Checking a proposed bound for ten Majorana fermions with eight couplings

The γᵢ are Hermitian, with γᵢγⱼ + γⱼγᵢ = 2δᵢⱼ, and act on 32 states, of both fermion parities. A string is a Hermitian product such as iγ₁γ₂, and squares to 1. A bound on the lowest eigenvalue E₀ is claimed by adding the numbered lines. Is the proof sound, and is the claim true?
  (a) H = iγ₆γ₉ + iγ₇γ₈ − γ₁γ₂γ₃γ₉ + γ₁γ₄γ₅γ₇ − γ₁γ₄γ₅γ₈ + γ₂γ₃γ₆γ₁₀ − γ₃γ₅γ₇γ₈ + γ₄γ₅γ₆γ₉
    (1) γ₁γ₄γ₅γ₇ − γ₁γ₄γ₅γ₈ + iγ₇γ₈ ≥ −1, as when one string is ±1 the rest have mean 0
    (2) −γ₃γ₅γ₇γ₈ − γ₁γ₂γ₃γ₉ + γ₄γ₅γ₆γ₉ ≥ −1, as when one string is ±1 the rest have mean 0
    (3) iγ₆γ₉ + γ₂γ₃γ₆γ₁₀ ≥ −1, as when one string is ±1 the rest have mean 0
    Claim: E₀ ≥ −3
  (b) H = 4iγ₆γ₉ − 2iγ₇γ₈ − γ₁γ₂γ₃γ₉ + 3γ₁γ₄γ₅γ₇ − 2γ₁γ₄γ₅γ₈ − γ₂γ₃γ₆γ₁₀ − 2γ₃γ₅γ₇γ₈ − γ₄γ₅γ₆γ₉
    (1) 3γ₁γ₄γ₅γ₇ − 2γ₁γ₄γ₅γ₈ − 2iγ₇γ₈ ≥ −√17, as these anticommute
    (2) −γ₁γ₂γ₃γ₉ − γ₄γ₅γ₆γ₉ ≥ −√2, as these anticommute
    (3) −2γ₃γ₅γ₇γ₈ + 4iγ₆γ₉ − γ₂γ₃γ₆γ₁₀ ≥ −√21, as these anticommute
    Claim: E₀ ≥ −√2 − √17 − √21
  (c) H = −3iγ₆γ₉ − 2iγ₇γ₈ + γ₁γ₂γ₃γ₉ + 2γ₁γ₄γ₅γ₇ − 2γ₁γ₄γ₅γ₈ − 2γ₂γ₃γ₆γ₁₀ − 3γ₃γ₅γ₇γ₈ + γ₄γ₅γ₆γ₉
    (1) 2γ₁γ₄γ₅γ₇ − 2γ₁γ₄γ₅γ₈ − 2iγ₇γ₈ ≥ −2√3, as these anticommute
    (2) −3γ₃γ₅γ₇γ₈ + γ₄γ₅γ₆γ₉ − 2γ₂γ₃γ₆γ₁₀ ≥ −√14, as these anticommute
    (3) γ₁γ₂γ₃γ₉ − 3iγ₆γ₉ ≥ −√10, as these anticommute
    Claim: E₀ ≥ −2√3 − √10 − √14

Proved bounds are rounded outwards (lower ones down, upper ones up). Percentages come from the rounded numbers as printed.

(a) Line by line:
(1) (γ₁γ₄γ₅γ₇ − γ₁γ₄γ₅γ₈ + iγ₇γ₈)² = 3, so the minimum is −√3, not −1. It is reached where no one string is ±1.
(2) (−γ₃γ₅γ₇γ₈ − γ₁γ₂γ₃γ₉ + γ₄γ₅γ₆γ₉)² = 3, so the minimum is −√3, not −1. It is reached where no one string is ±1.
(3) (iγ₆γ₉ + γ₂γ₃γ₆γ₁₀)² = 2, so the minimum is −√2, not −1. It is reached where no one string is ±1.
The left sides add up to H. With lines (1), (2) and (3) corrected, the argument proves only E₀ ≥ −√3 − √3 − √2 = −√2 − 2√3 ≥ −4.8784, against the claimed −3.

For an upper bound, start from the uniform mixture with iγ₃γ₅ = 1, iγ₇γ₈ = iγ₆γ₉ = −1. With c = cos θ and s = sin θ, U = exp(iθG/2) has U†PU = cP + i·sPG if P anticommutes with G. Apply U in turn for
  G = γ₁γ₄γ₅γ₇, c₁ = 21/29, s₁ = 20/29
  G = iγ₃γ₄γ₆γ₇γ₈γ₉, c₂ = 21/29, s₂ = 20/29
  G = γ₁γ₄γ₅γ₈, c₃ = 21/29, s₃ = 20/29
  G = γ₂γ₃γ₉γ₁₀, c₄ = 12/13, s₄ = 5/13
Only products of the fixed strings have nonzero means in the starting state, so ⟨iγ₆γ₉⟩ = −c₄ = −12/13, ⟨iγ₇γ₈⟩ = −c₁c₃ = −441/841, ⟨γ₁γ₂γ₃γ₉⟩ = 0, ⟨γ₁γ₄γ₅γ₇⟩ = −c₁s₃ = −420/841, ⟨γ₁γ₄γ₅γ₈⟩ = s₁ = 20/29, ⟨γ₂γ₃γ₆γ₁₀⟩ = −s₄ = −5/13, ⟨γ₃γ₅γ₇γ₈⟩ = c₂c₄ = 252/377, ⟨γ₄γ₅γ₆γ₉⟩ = −s₂c₄ = −240/377. This gives ⟨H⟩ = −12/13 − 441/841 − 420/841 − 20/29 − 5/13 − 252/377 − 240/377 ≤ −4.3261. That is below the claimed bound, so the claim is false.

Hence −4.8784 ≤ E₀ ≤ −4.3261, a gap of 13% of the trial energy's depth below the spectrum's mean (at 0). Numerically (uncertified) E₀ ≈ −4.7035, so the upper bound has 68% of the slack.

(b) Line by line:
(1) (3γ₁γ₄γ₅γ₇ − 2γ₁γ₄γ₅γ₈ − 2iγ₇γ₈)² = 17, so the minimum is −√17.
(2) (−γ₁γ₂γ₃γ₉ − γ₄γ₅γ₆γ₉)² = 2, so the minimum is −√2.
(3) γ₃γ₅γ₇γ₈ and iγ₆γ₉ commute, and leave the cross term 2(−2γ₃γ₅γ₇γ₈)(4iγ₆γ₉) = −16iγ₃γ₅γ₆γ₇γ₈γ₉. The square is 21 − 16iγ₃γ₅γ₆γ₇γ₈γ₉, so the minimum is −√37, not −√21.
The left sides add up to H. With line (3) corrected, the argument proves only E₀ ≥ −√17 − √2 − √37 = −√2 − √17 − √37 ≥ −11.6201, against the claimed −√2 − √17 − √21 ≈ −10.1199.

For an upper bound, start from the uniform mixture with iγ₃γ₅ = iγ₆γ₉ = −1, iγ₇γ₈ = 1. Apply U in turn for
  G = γ₁γ₄γ₅γ₈, c₁ = 3/5, s₁ = −4/5
  G = γ₁γ₄γ₅γ₇, c₂ = 21/29, s₂ = −20/29
  G = iγ₃γ₄γ₆γ₇γ₈γ₉, c₃ = 15/17, s₃ = −8/17
Then ⟨iγ₆γ₉⟩ = −1, ⟨iγ₇γ₈⟩ = c₁c₂ = 63/145, ⟨γ₁γ₂γ₃γ₉⟩ = ⟨γ₂γ₃γ₆γ₁₀⟩ = 0, ⟨γ₁γ₄γ₅γ₇⟩ = s₁ = −4/5, ⟨γ₁γ₄γ₅γ₈⟩ = −c₁s₂ = 12/29, ⟨γ₃γ₅γ₇γ₈⟩ = c₃ = 15/17, ⟨γ₄γ₅γ₆γ₉⟩ = −s₃ = 8/17. This gives ⟨H⟩ = 4·(−1) − 2·(63/145) + 3·(−4/5) − 2·(12/29) − 2·(15/17) − 8/17 ≤ −10.3318. That is below the claimed bound, so the claim is false.

Hence −11.6201 ≤ E₀ ≤ −10.3318, a gap of 12% of the trial energy's depth below the spectrum's mean (at 0). Numerically E₀ ≈ −10.5714, so the lower bound has 81% of the slack.

(c) Line by line:
(1) (2γ₁γ₄γ₅γ₇ − 2γ₁γ₄γ₅γ₈ − 2iγ₇γ₈)² = 12, so the minimum is −2√3.
(2) (−3γ₃γ₅γ₇γ₈ + γ₄γ₅γ₆γ₉ − 2γ₂γ₃γ₆γ₁₀)² = 14, so the minimum is −√14.
(3) (γ₁γ₂γ₃γ₉ − 3iγ₆γ₉)² = 10, so the minimum is −√10.
The left sides add up to H. So the proof is sound, and E₀ ≥ −2√3 − √10 − √14 ≥ −10.3681.

For an upper bound, start from the uniform mixture with iγ₃γ₅ = −1, iγ₇γ₈ = iγ₆γ₉ = 1. Apply U in turn for
  G = γ₁γ₄γ₅γ₇, c₁ = 21/29, s₁ = −20/29
  G = γ₁γ₄γ₅γ₈, c₂ = 21/29, s₂ = −20/29
  G = γ₂γ₃γ₉γ₁₀, c₃ = 24/25, s₃ = 7/25
  G = iγ₃γ₄γ₆γ₇γ₈γ₉, c₄ = 24/25, s₄ = 7/25
Then ⟨iγ₆γ₉⟩ = c₃ = 24/25, ⟨iγ₇γ₈⟩ = c₁c₂ = 441/841, ⟨γ₁γ₂γ₃γ₉⟩ = 0, ⟨γ₁γ₄γ₅γ₇⟩ = c₁s₂ = −420/841, ⟨γ₁γ₄γ₅γ₈⟩ = −s₁ = 20/29, ⟨γ₂γ₃γ₆γ₁₀⟩ = s₃ = 7/25, ⟨γ₃γ₅γ₇γ₈⟩ = c₃c₄ = 576/625, ⟨γ₄γ₅γ₆γ₉⟩ = −c₃s₄ = −168/625. This gives ⟨H⟩ = −3·(24/25) − 2·(441/841) + 2·(−420/841) − 2·(20/29) − 2·(7/25) − 3·(576/625) − 168/625 ≤ −9.9004.

Hence −10.3681 ≤ E₀ ≤ −9.9004, a gap of 4.7% of the trial energy's depth below the spectrum's mean (at 0). Numerically E₀ ≈ −10.1825, so the upper bound has 60% of the slack.